Young-diagram inequalities for an SU(3) strip with five sites and four squares per cell

For each n ∈ ℤ, the sites aₙ, bₙ, cₙ, dₙ and fₙ have three states (colours), P swaps two sites, and

H = Σₙ [P(aₙ, bₙ) + P(dₙ, fₙ) + P(aₙ, dₙ) + P(bₙ, fₙ) + P(bₙ, cₙ) + P(cₙ, dₙ) + P(dₙ, bₙ₊₁) + P(fₙ, aₙ₊₁)].

Bound the ground-state energy per cell, e, in exact rationals.

Bounds and percentage ranges are rounded outwards (lower ends down, upper ends up), but values after ≈ are rounded to the nearest. The gap and percentages come from the printed bounds.

Averaged over n, let x = ⟨P(aₙ, bₙ) + P(dₙ, fₙ)⟩/2, y = ⟨P(aₙ, dₙ) + P(bₙ, fₙ)⟩/2, z = ⟨P(bₙ, cₙ) + P(cₙ, dₙ)⟩/2, u = ⟨P(dₙ, bₙ₊₁)⟩ and v = ⟨P(fₙ, aₙ₊₁)⟩, so that e = 2x + 2y + 2z + u + v. A block here is two groups of sites, with one coupling inside each and one between them. The sum P(A) of all swaps in a group equals Σ(column − row) over the boxes of its Young diagram, which has at most three rows and is written by row lengths. The swaps across are P(A; B) = P(A ∪ B) − P(A) − P(B), and α⊗β → γ gives the diagrams of A, B and A ∪ B. A block's lowest level, averaged over its images under the lattice's symmetries, is a linear inequality on the means, and a linear program combines these.

Single bonds give x ≥ −1, y ≥ −1, z ≥ −1, u ≥ −1 and v ≥ −1, so e ≥ −2 − 2 − 2 − 1 − 1 = −8. Such blocks of three gain nothing in x, y, z, u and v alone.

Blocks of four sites:
- P(a₁, f₁; b₁, d₁) is least for [11]⊗[2] → [211], at −2 + 1 − 1 = −2, tied with [2]⊗[11] → [211] and [2]⊗[2] → [22], so x + y ≥ −1 (the last optimum had −2).
- P(a₁, c₁; b₁, d₁) is least for [11]⊗[2] → [211], at −2 + 1 − 1 = −2, tied with [2]⊗[11] → [211] and [2]⊗[2] → [22], so x + y + 2z ≥ −2 (was −4).
- P(d₁, a₂; f₁, b₂) is least for [11]⊗[2] → [211], at −2 + 1 − 1 = −2, tied with [2]⊗[11] → [211] and [2]⊗[2] → [22], so 2x + u + v ≥ −2 (was −4).
- P(a₁, c₁, b₂; d₁) is least for [21]⊗[1] → [211], at −2 − 0 = −2, so y + z + u ≥ −2 (was −3).
Then e = (2/3)(x + y) + (2/3)(x + y + 2z) + (1/3)(2x + u + v) + (2/3)(y + z + u) + (2/3)v ≥ −2/3 − 4/3 − 2/3 − 4/3 − 2/3 = −14/3 ≈ −4.6667. An optimal point is x = −1/6, y = −5/6, z = −1/2, u = −2/3, v = −1.

Blocks of five sites:
- P(a₁, c₁, f₁, b₂; d₁) is least for [22]⊗[1] → [221], at −2 − 0 = −2, tied with [31]⊗[1] → [311], so x + y + z + u ≥ −2 (was −13/6).
Then e = (1/2)(x + y) + (1/2)(x + y + 2z) + (x + y + z + u) + v ≥ −1/2 − 1 − 2 − 1 = −9/2 = −4.5. An optimal point is x = 0, y = −1, z = −1/2, u = −1/2, v = −1. Such blocks of six gain nothing in x, y, z, u and v alone.

Bring in the uncoupled p = ⟨P(bₙ, dₙ)⟩, q = ⟨P(dₙ, aₙ₊₁) + P(fₙ, bₙ₊₁)⟩/2 and r = ⟨P(bₙ, aₙ₊₁) + P(fₙ, dₙ₊₁)⟩/2, which must cancel in the end:
- 2P(a₁, c₁, f₁; b₁, d₁) + P(b₁, d₁) is least for [21]⊗[2] → [221], at 2(−2 − 0 − 1) + 1 = −5, tied with [3]⊗[11] → [311], so 4x + 4y + 4z + p ≥ −5.
- P(a₁, c₁, f₁, a₂; b₁) is least for [22]⊗[1] → [221], at −2 − 0 = −2, tied with [31]⊗[1] → [311], so x + y + z + r ≥ −2.
- 3P(d₁, f₁, a₂; b₁, b₂) + 5P(d₁, f₁, a₂) is least for [111]⊗[11] → [221], at 3(−2 + 3 + 1) + 5×(−3) = −9, tied with [111]⊗[2] → [311] and [21]⊗[2] → [221], so 8x + 3y + 3u + 5v + 3p + 8q + 3r ≥ −9.
- 3P(b₁, d₁, a₂; f₁) − P(b₁, d₁, a₂) is least for [21]⊗[1] → [211], at 3(−2 − 0) − 0 = −6, tied with [3]⊗[1] → [31], so 3x + 3y + 3v − p − q − r ≥ −6.
- 2P(b₁, a₂; f₁) − P(b₁, a₂) is least for [11]⊗[1] → [111], at 2(−3 + 1) − (−1) = −3, tied with [2]⊗[1] → [21], so 2y + 2v − r ≥ −3.
Then e = (64/177)(x + y + 2z) + (57/59)(x + y + z + u) + (10/177)(4x + 4y + 4z + p) + (5/59)(x + y + z + r) + (2/177)(8x + 3y + 3u + 5v + 3p + 8q + 3r) + (16/177)(3x + 3y + 3v − p − q − r) + (5/177)(2y + 2v − r) + (109/177)v ≥ −128/177 − 114/59 − 50/177 − 10/59 − 6/59 − 32/59 − 5/59 − 109/177 = −788/177 ≈ −4.4520. An optimal point is x = −23/177, y = −137/177, z = −97/177, u = −97/177, v = −1, p = 143/177, q = 5/177, r = −97/177.

All two-group blocks of up to six among seven consecutive sites (ordered a₁, b₁, c₁, d₁, f₁, a₂, …), with 18 unknowns, give e ≥ −4.4184 from 12 inequalities, a separate certificate that is not printed. The uncoupled p, q and r were picked with hindsight, by trying subsets of the means in this program's certificate.

From above, take products of antisymmetrized blocks. A swap is −1 inside one, and between blocks its mean is the chance of equal colours. Periods of 1 and 2 cells were searched.
- Single sites, repeated every two cells: give colour 1 to a₁, c₁, f₁, b₂, d₂ and colour 2 to b₁, d₁, a₂, c₂, f₂. Then x = 0, y = 0, z = 0, u = 0 and v = 0, so e ≤ 0.
- Pairs, repeated every two cells: antisymmetrize a₁b₁ in colours {1, 2}, c₁d₁ in colours {1, 3}, f₁a₂ in colours {2, 3}, b₂c₂ in colours {1, 2} and d₂f₂ in colours {1, 3}. Then x = (−2×1 + 2×1/4)/4 = −3/8, y = 1/4, z = (2×1/4 − 2×1)/4 = −3/8, u = 1/4 and v = (−1 + 1/4)/2 = −3/8, so e ≤ −9/8 = −1.125.
- Up to three sites, repeated every two cells: antisymmetrize a₁b₁ in colours {1, 2}, c₁d₁ in colours {1, 3}, f₁a₂b₂ in a singlet and c₂d₂f₂ in a singlet. Then x = (−3×1 + 1/3)/4 = −2/3, y = (1/4 + 3×1/3)/4 = 5/16, z = (1/4 + 1/3 − 2×1)/4 = −17/48, u = 1/3 and v = (−1 + 1/3)/2 = −1/3, so e ≤ −17/12 ≈ −1.4167.

Numerically, weighted clusters of 9 sites certify e ≥ −3.578 (0.3 s for the best cluster tried), and a matrix-product state of bond dimension 32 certifies e ≤ −3.099 (5 s). The gap between the rational bounds −4.4184 (from all two-group blocks) and −17/12 is 3.002, about 52% of the best upper bound's depth below the infinite-temperature energy of 8/3. By the numerical bounds, the rational lower bound's own error is 27 to 44% of that gap.

The matrix-product state has x = −0.154, y = −0.385, z = −0.490, u = −0.323, v = −0.719, p = 0.573, q = 0.324 and r = 0.083 (uncertified). Its excess over −788/177, which includes its own error, is the sum of each inequality's slack times its multiplier:

inequality | slack | multiplier | product
x + y + 2z ≥ −2 | 0.481 | 64/177 | 0.174
x + y + z + u ≥ −2 | 0.648 | 57/59 | 0.626
4x + 4y + 4z + p ≥ −5 | 1.457 | 10/177 | 0.082
x + y + z + r ≥ −2 | 1.054 | 5/59 | 0.089
8x + 3y + 3u + 5v + 3p + 8q + 3r ≥ −9 | 6.609 | 2/177 | 0.075
3x + 3y + 3v − p − q − r ≥ −6 | 1.246 | 16/177 | 0.113
2y + 2v − r ≥ −3 | 0.709 | 5/177 | 0.020
v ≥ −1 | 0.281 | 109/177 | 0.173

These products, from the rounded means, add up to 1.352.